Proving Temple's hypothesis for ¹Σg⁺, ³Σu⁺ and ¹Σu⁺ in two electrons on two charges 3/2 at R = 0.8 bohr

Two electrons move in the continuum around fixed point charges: X(1) and X(2) are a distance R apart, where R = 0.8. In atomic units Ĥ = h₁ + h₂ + 1/r₁₂, with h = −∇²/2 − (3/2)/r_X(1) − (3/2)/r_X(2). Energies omit the Coulomb energy among the centres, (9/4)/0.8 = 2.8125. The point group is D∞h, of whose rotations about the z axis only multiples of 45° are used to sort the states. In each of the sectors ¹Σg⁺ (totally symmetric), ³Σu⁺ (transforming like z) and ¹Σu⁺, the levels are E₀ ≤ E₁ ≤ …, with each multiplet counted once. How much repulsion must a bound on E₁ keep for Temple's inequality to bound E₀?

Bounds are rounded outwards (lower ones and ρ down, upper ones up). Gaps and widths come from the printed numbers, and the gaps are rounded up.

For a normalized ψ of K symmetrized correlated Gaussians, λ = ⟨Ĥ⟩ is an upper bound and r = (Ĥ − λ)ψ is the residual. If λ < ρ ≤ E₁, then (Ĥ − E₀)(Ĥ − ρ) ≥ 0, which gives Temple's E₀ ≥ λ − ‖r‖²/(ρ − λ). Even with half its kinetic energy, h is certified to stay above −4.7. So with T the electrons' kinetic energy and any s > 0, Ĥ + c ≥ (T + s)/2 for c = 9.4 + s/2. Dividing the product by Ĥ + c discounts the residual's short wavelengths, and gives the weighted bound E₀ ≥ λ − μ(ρ + c)/(ρ − λ) for a certified μ ≥ 2⟨r|(T + s)⁻¹|r⟩. Both norms are rounded up far enough to cover the rounding of λ.

The states of h below −0.23 are counted by the eigenvalues above 1 of its Birman–Schwinger kernel. Expanding that in 1300 Sturmians, with a bound on the rest, shows that eigenvalue number 31 is at most 0.914, so there are only 30: 6×σg + 4×σu + 4×πu + 2×πg + 2×δg + δu + φu. Gaussian orbitals |i⟩ approximate those, and 2×σu + 2×πu + δg + πg + 2×σg more, marked °, allow for correlation. Bounds on their residuals prove h ≥ Σ eᵢ|i⟩⟨i| − 0.23(1 − P), where P projects on all 42. These are the main ones used below, with their radius about the centre of charge and their e:

orbital | √⟨r²⟩ | e
1σg | 0.830 | −3.0653
1σu | 1.55 | −1.3245
2σg | 2.63 | −0.9187
2σu | 4.1 | −0.5499
3σg | 3.7 | −0.5099
4σg | 5.5 | −0.4358
3σu | 7.6 | −0.3012
4σu | 6.3 | −0.2831
6σg | 9.4 | −0.2535
5σu° | 4.7 | −0.1039
8σg° | 3.2 | 0.1410
6σu° | 1.3 | 1.8372

Without repulsion a configuration has its bare energy, the sum of its e. A state with an electron outside P is only known to lie above −3.0653 − 0.23 = −3.2953, a ceiling on every bound from these orbitals. Bazley's projection restores part of the repulsion: by Cauchy–Schwarz, 1/r₁₂ is at least the operator that is (Q r₁₂ Q)⁻¹ on a set Q of configurations and 0 elsewhere, so that replacement lowers every level. A bound is set either by an eigenvalue of the matrix inside Q or by something left outside. Q starts from the lowest two configurations. Each later step adds the lowest one outside if that holds the bound down, and otherwise the one that gains most at that step. The first few give a certificate: with their bare energies D on a diagonal and a rounded matrix M ≥ Q r₁₂ Q, completing squares in D + M⁻¹ − x leaves as many negative ones as there are eigenvalues below x. That is done with the exact M⁻¹ and shown rounded, without terms under 0.0005, and rounding M and x can leave it a little below the table's row for the same configurations. The conclusions use each table's last row, and not these short certificates. Each table also shows how far below λ the two bounds on E₀ fall with that ρ, rounded up.

¹Σg⁺ has 8·9/2 (σg⊗σg) + 6·7/2 (σu⊗σu) + 6·7/2 (πu⊗πu) + 3·4/2 (πg⊗πg) + 3·4/2 (δg⊗δg) + 1·2/2 (δu⊗δu) + 1·2/2 (φu⊗φu) = 92 configurations. With K = 128 (17 s), λ = −4.99074575, ‖r‖² = 0.0457, s = 2, c = 10.4 and μ = 5.04×10⁻⁷.

added to Q | its bare energy | ρ set by | ρ | ρ − λ | Temple gap | weighted gap
nothing |  | 1σg 2σg | −3.984 | 1.00674575 | 0.0454 | 0.00000322
(1σg)² | −3.0653 − 3.0653 = −6.1306 | 1σg 2σg | −3.984 | 1.00674575 | 0.0454 | 0.00000322
1σg 2σg | −3.0653 − 0.9187 = −3.9840 | 1σg 3σg | −3.576 | 1.41474575 | 0.0324 | 0.00000244
1σg 3σg | −3.0653 − 0.5099 = −3.5752 | Q's matrix | −3.572 | 1.41874575 | 0.0323 | 0.00000243
1σg 8σg° | −3.0653 + 0.1410 = −2.9243 | Q's matrix | −3.560 | 1.43074575 | 0.0320 | 0.00000241
1σg 4σg | −3.0653 − 0.4358 = −3.5011 | Q's matrix | −3.554 | 1.43674575 | 0.0319 | 0.00000241
1σg 6σg | −3.0653 − 0.2535 = −3.3188 | Q's matrix | −3.550 | 1.44074575 | 0.0318 | 0.00000240
all 92 |  | Q's matrix | −3.532 | 1.45874575 | 0.0314 | 0.00000238

Dropping the repulsion already gives ρ > λ. For the first three, with x = −3.572:

rows of M | rows of M⁻¹, to four decimals | diagonal of D + M⁻¹ − x
1.063  −0.290  −0.009 | 0.9709  0.1105  0.0023 | −1.5877
−0.290  2.548  0.005 | 0.1105  0.4050  −0.0003 | −0.0070
−0.009  0.005  3.488 | 0.0023  −0.0003  0.2867 | 0.2835

The quadratic form is about −1.588(v₁ − 0.070v₂ − 0.001v₃)² + 0.284v₃² + 0.0007v₂². Outside Q nothing is below 1σg 4σg at −3.5011, so E₁ ≥ −3.572.

³Σu⁺ has 8·6 (σg⊗σu) + 6·3 (πu⊗πg) + 3·1 (δg⊗δu) = 69 configurations. With K = 256 (51 s), λ = −3.76462857, ‖r‖² = 0.0289, s = 2, c = 10.4 and μ = 4.19×10⁻⁷.

added to Q | its bare energy | ρ set by | ρ | ρ − λ | Temple gap | weighted gap
nothing |  | 1σg 2σu | −3.616 | 0.14862857 | 0.195 | 0.00001913
1σg 1σu | −3.0653 − 1.3245 = −4.3898 | 1σg 2σu | −3.616 | 0.14862857 | 0.195 | 0.00001913
1σg 2σu | −3.0653 − 0.5499 = −3.6152 | 1σg 3σu | −3.367 | 0.39762857 | 0.0727 | 0.00000742
1σg 3σu | −3.0653 − 0.3012 = −3.3665 | 1σg 4σu | −3.349 | 0.41562857 | 0.0696 | 0.00000711
1σg 4σu | −3.0653 − 0.2831 = −3.3484 | Q's matrix | −3.346 | 0.41862857 | 0.0691 | 0.00000707
1σg 5σu° | −3.0653 − 0.1039 = −3.1692 | Q's matrix | −3.342 | 0.42262857 | 0.0684 | 0.00000700
1σg 6σu° | −3.0653 + 1.8372 = −1.2281 | Q's matrix | −3.341 | 0.42362857 | 0.0683 | 0.00000699
all 69 |  | Q's matrix | −3.335 | 0.42962857 | 0.0673 | 0.00000690

Dropping the repulsion already gives ρ > λ. For the first three, with x = −3.346:

rows of M | rows of M⁻¹, to four decimals | diagonal of D + M⁻¹ − x
1.766  −0.415  −0.166 | 0.5848  0.0694  0.0241 | −0.4590
−0.415  3.883  −1.110 | 0.0694  0.2776  0.0443 | 0.0084
−0.166  −1.110  7.211 | 0.0241  0.0443  0.1461 | 0.1256

The quadratic form is about −0.459(v₁ − 0.151v₂ − 0.053v₃)² + 0.127(v₃ + 0.378v₂)² + 0.0008v₂². Outside Q nothing is below 1σg 4σu at −3.3484, so E₁ ≥ −3.3484.

¹Σu⁺ has 8·6 (σg⊗σu) + 6·3 (πu⊗πg) + 3·1 (δg⊗δu) = 69 configurations. With K = 256 (51 s), λ = −3.6098545, ‖r‖² = 0.0341, s = 2, c = 10.4 and μ = 6.06×10⁻⁷.

added to Q | its bare energy | ρ set by | ρ | ρ − λ | Temple gap | weighted gap
nothing |  | 1σg 2σu | −3.616 | −0.0061455 | no bound | no bound
1σg 1σu | −3.0653 − 1.3245 = −4.3898 | 1σg 2σu | −3.616 | −0.0061455 | no bound | no bound
1σg 2σu | −3.0653 − 0.5499 = −3.6152 | 1σg 3σu | −3.367 | 0.2428545 | 0.141 | 0.0000176
1σg 3σu | −3.0653 − 0.3012 = −3.3665 | 1σg 4σu | −3.349 | 0.2608545 | 0.131 | 0.0000164
1σg 4σu | −3.0653 − 0.2831 = −3.3484 | Q's matrix | −3.325 | 0.2848545 | 0.120 | 0.0000151
1σg 6σu° | −3.0653 + 1.8372 = −1.2281 | Q's matrix | −3.319 | 0.2908545 | 0.118 | 0.0000148
1σg 5σu° | −3.0653 − 0.1039 = −3.1692 | Q's matrix | −3.315 | 0.2948545 | 0.116 | 0.0000146
all 69 |  | Q's matrix | −3.308 | 0.3018545 | 0.113 | 0.0000143

In this order it takes two configurations to lift ρ above λ. For the first three, with x = −3.325:

rows of M | rows of M⁻¹, to four decimals | diagonal of D + M⁻¹ − x
1.430  −0.509  −0.217 | 0.7444  0.1099  0.0396 | −0.3204
−0.509  3.854  −1.126 | 0.1099  0.2881  0.0483 | −0.0021
−0.217  −1.126  7.203 | 0.0396  0.0483  0.1476 | 0.1061

The quadratic form is about −0.320(v₁ − 0.343v₂ − 0.124v₃)² + 0.111(v₃ + 0.558v₂)² + 0.0010v₂². Outside Q nothing is below 1σg 4σu at −3.3484, so E₁ ≥ −3.3484.

Below, E₀ is enclosed by λ and the smallest gap. Separate Ritz calculations bound E₁ from above. The width of E₀'s enclosure is given relative to the ionization energy (the ion's ground energy, from a separate trial function, less this level's upper bound: −3.065 + 4.990 = 1.925 for ¹Σg⁺, −3.065 + 3.764 = 0.699 for ³Σu⁺, −3.065 + 3.609 = 0.544 for ¹Σu⁺).

sector | leading configurations of E₀ → E₁ (uncertified) | E₀ | width | E₁ | E₁ − E₀
¹Σg⁺ | (1σg)² (96%) → 1σg 2σg (80%) | [−4.99074813, −4.99074575] | 0.00012% | [−3.532, −3.519] | [1.458, 1.472]
³Σu⁺ | 1σg 1σu (94%) → 1σg 2σu (73%) | [−3.76463547, −3.76462857] | 0.00099% | [−3.335, −3.330] | [0.429, 0.435]
¹Σu⁺ | 1σg 1σu (76%) → 1σg 3σu (48%) | [−3.6098688, −3.6098545] | 0.0026% | [−3.308, −3.299] | [0.301, 0.311]

The second Ritz value of ψ's Gaussians, −3.494 in ¹Σg⁺, is above E₁ and would be a false ρ. The lowest triplet is ³Σu⁺, as the same methods give ³Πu ≥ −3.5910, ³Σg⁺ ≥ −3.5750 and at least −3.2953 in every other sector.